Which solvable potential comes closest to a Green–Sellin–Zachor potential?

In the continuum in three dimensions, H = −½∇² + V(r) in atomic units, with V(r) = −(1 + 30/(1 + 1.5(e^(2r) − 1)))/r. With n radial nodes, bound the levels (n = 0, ℓ = 4), (n = 3, ℓ = 0), (n = 0, ℓ = 6) and (n = 1, ℓ = 2) by pointwise comparison with solvable potentials. Errors, in brackets, are relative to the binding energy.

Bounds are rounded outwards (lower ones down, upper ones up). Errors and the gap come from the printed numbers; errors marked "under" are worst cases, rounded up.

Let U be V plus the centrifugal term. If U − W ≥ c everywhere, min–max puts each level above c plus W's level, and U − W ≤ c puts it below. Each c is proved in interval arithmetic, for rounded parameters. Only some of the forms tried are listed. On each side the last is the best, leaving aside any that barely improves on a simpler one. Errors are measured from the middle of the node count's interval.

For n = 0, ℓ = 4, U = −(1 + 30/(1 + 1.5(e^(2r) − 1)))/r + 10/r², and a validated node count gives −0.0200000135 < E < −0.0200000134.
- The Kratzer form, W = ½[s(s − 1)/r² − b/r], has the level ½[−b²/(2n + 2s)²]. With s = 3.88 and b = 1.26: W = 5.5872/r² − 0.63/r and U − W ≥ −0.007756, tightest at r ≈ 24. Adding ½[−(1.26/7.76)²] ≈ −0.013182 gives E ≥ −0.02094 (4.7%).
- The Pöschl–Teller form, W = ½[α²s(s − 1)/sinh²(αr) − α²b(b + 1) sech²(αr)], has the level ½[−α²(b − s − 2n)²] if b > s + 2n. With α = 0.039, s = 3.32 and b = 5.94: W = 0.0058576752/sinh²(0.039r) − 0.0313505478 sech²(0.039r) and U − W ≥ −0.014965, tightest at r ≈ 17 and 33. Adding ½[−(0.039·2.62)²] ≈ −0.005220 gives E ≥ −0.02019 (0.95%).
- The oscillator form, W = ½[s(s − 1)/r² + b²r²], has the level ½[b(4n + 2s + 1)]. With s = 5 and b = 0.00611: W = 10/r² + 0.00001866605r² and U − W ≤ −0.05013, tightest at r ≈ 30. Adding ½[0.00611·11] ≈ 0.03361 gives E ≤ −0.0165 (18%).
- Pöschl–Teller, with α = 0.029, s = 5 and b = 11.5: W = 0.00841/sinh²(0.029r) − 0.060446875 sech²(0.029r) and U − W ≤ 0.00003, tightest at r ≈ 28 and ∞. Adding ½[−(0.029·6.5)²] ≈ −0.01777 gives E ≤ −0.0177 (12%).
- Coulomb, with s = 5 and b = 2: W = 10/r² − 1/r and U − W ≤ 0, tightest at r = ∞. Adding ½[−(2/10)²] ≈ −0.0200000000 gives E ≤ −0.020000000 (0.000067%).
- From above, the search found no gain from moving s away from 5 in the Coulomb form.
The gap is 0.95%. This is how far the two best curves lie from U:
r | 13 | 19 | 27 | 36 | 47
probability inside r | 2% | 15% | 52% | 85% | 98%
Pöschl–Teller, below | 0.000777 | 0.000039 | 0.000079 | 0.000031 | 0.000634
Coulomb, above | 8×10⁻¹² | under 10⁻¹² | under 10⁻¹² | under 10⁻¹² | under 10⁻¹²

For n = 3, ℓ = 0, U = −(1 + 30/(1 + 1.5(e^(2r) − 1)))/r, and a validated node count gives −0.4879 < E < −0.4878.
- The Eckart form, W = ½[s(s − 1)α²/sinh²(αr) − bα coth(αr)], has the level ½[−b²/(2n + 2s)² − α²(n + s)²] if b > 2α(n + s)². With α = 1.7, s = 0.95 and b = 58.3: W = −0.0686375/sinh²(1.7r) − 49.555 coth(1.7r) and U − W ≥ 48.8126, tightest at r ≈ 1.4. Adding ½[−(58.3/7.9)² − 6.715²] ≈ −49.7759 gives E ≥ −0.964 (98%).
- Coulomb, with s = 1 and b = 2: W = −1/r and U − W ≤ 0, tightest at r = ∞. Adding ½[−(2/8)²] ≈ −0.0313 gives E ≤ −0.031 (94%).

For n = 0, ℓ = 6, U = −(1 + 30/(1 + 1.5(e^(2r) − 1)))/r + 21/r², and a validated node count gives −0.0102040817 < E < −0.0102040816.
- Kratzer, with s = 6.29 and b = 1.64: W = 16.63705/r² − 0.82/r and U − W ≥ −0.001857, tightest at r ≈ 49. Adding ½[−(1.64/12.58)²] ≈ −0.008498 gives E ≥ −0.01036 (1.5%).
- Pöschl–Teller, with α = 0.02, s = 4.7 and b = 8.32: W = 0.003478/sinh²(0.02r) − 0.01550848 sech²(0.02r) and U − W ≥ −0.0076307, tightest at r ≈ 35 and 62. Adding ½[−(0.02·3.62)²] ≈ −0.0026209 gives E ≥ −0.010252 (0.47%).
- Oscillator, with s = 7 and b = 0.00242: W = 21/r² + 0.0000029282r² and U − W ≤ −0.02703, tightest at r ≈ 56. Adding ½[0.00242·15] ≈ 0.01815 gives E ≤ −0.0088 (14%).
- Pöschl–Teller, with α = 0.015, s = 7 and b = 16.2: W = 0.004725/sinh²(0.015r) − 0.031347 sech²(0.015r) and U − W ≤ 0.000168, tightest at r ≈ 53. Adding ½[−(0.015·9.2)²] ≈ −0.009522 gives E ≤ −0.00935 (8.4%).
- Coulomb, with s = 7 and b = 2: W = 21/r² − 1/r and U − W ≤ 0, tightest at r = ∞. Adding ½[−(2/14)²] ≈ −0.010204081633 gives E ≤ −0.01020408163 (under 7×10⁻⁷%).

For n = 1, ℓ = 2, U = −(1 + 30/(1 + 1.5(e^(2r) − 1)))/r + 3/r², and a validated node count gives −0.05627 < E < −0.05626.
- The search found no useful lower bound of this kind.
- Coulomb, with s = 3 and b = 2: W = 3/r² − 1/r and U − W ≤ 0, tightest at r = ∞. Adding ½[−(2/8)²] ≈ −0.03125 gives E ≤ −0.0312 (45%).

By these comparisons, the step from (n = 3, ℓ = 0) up to (n = 0, ℓ = 4) is between 0.01 and 0.95, which proves their order.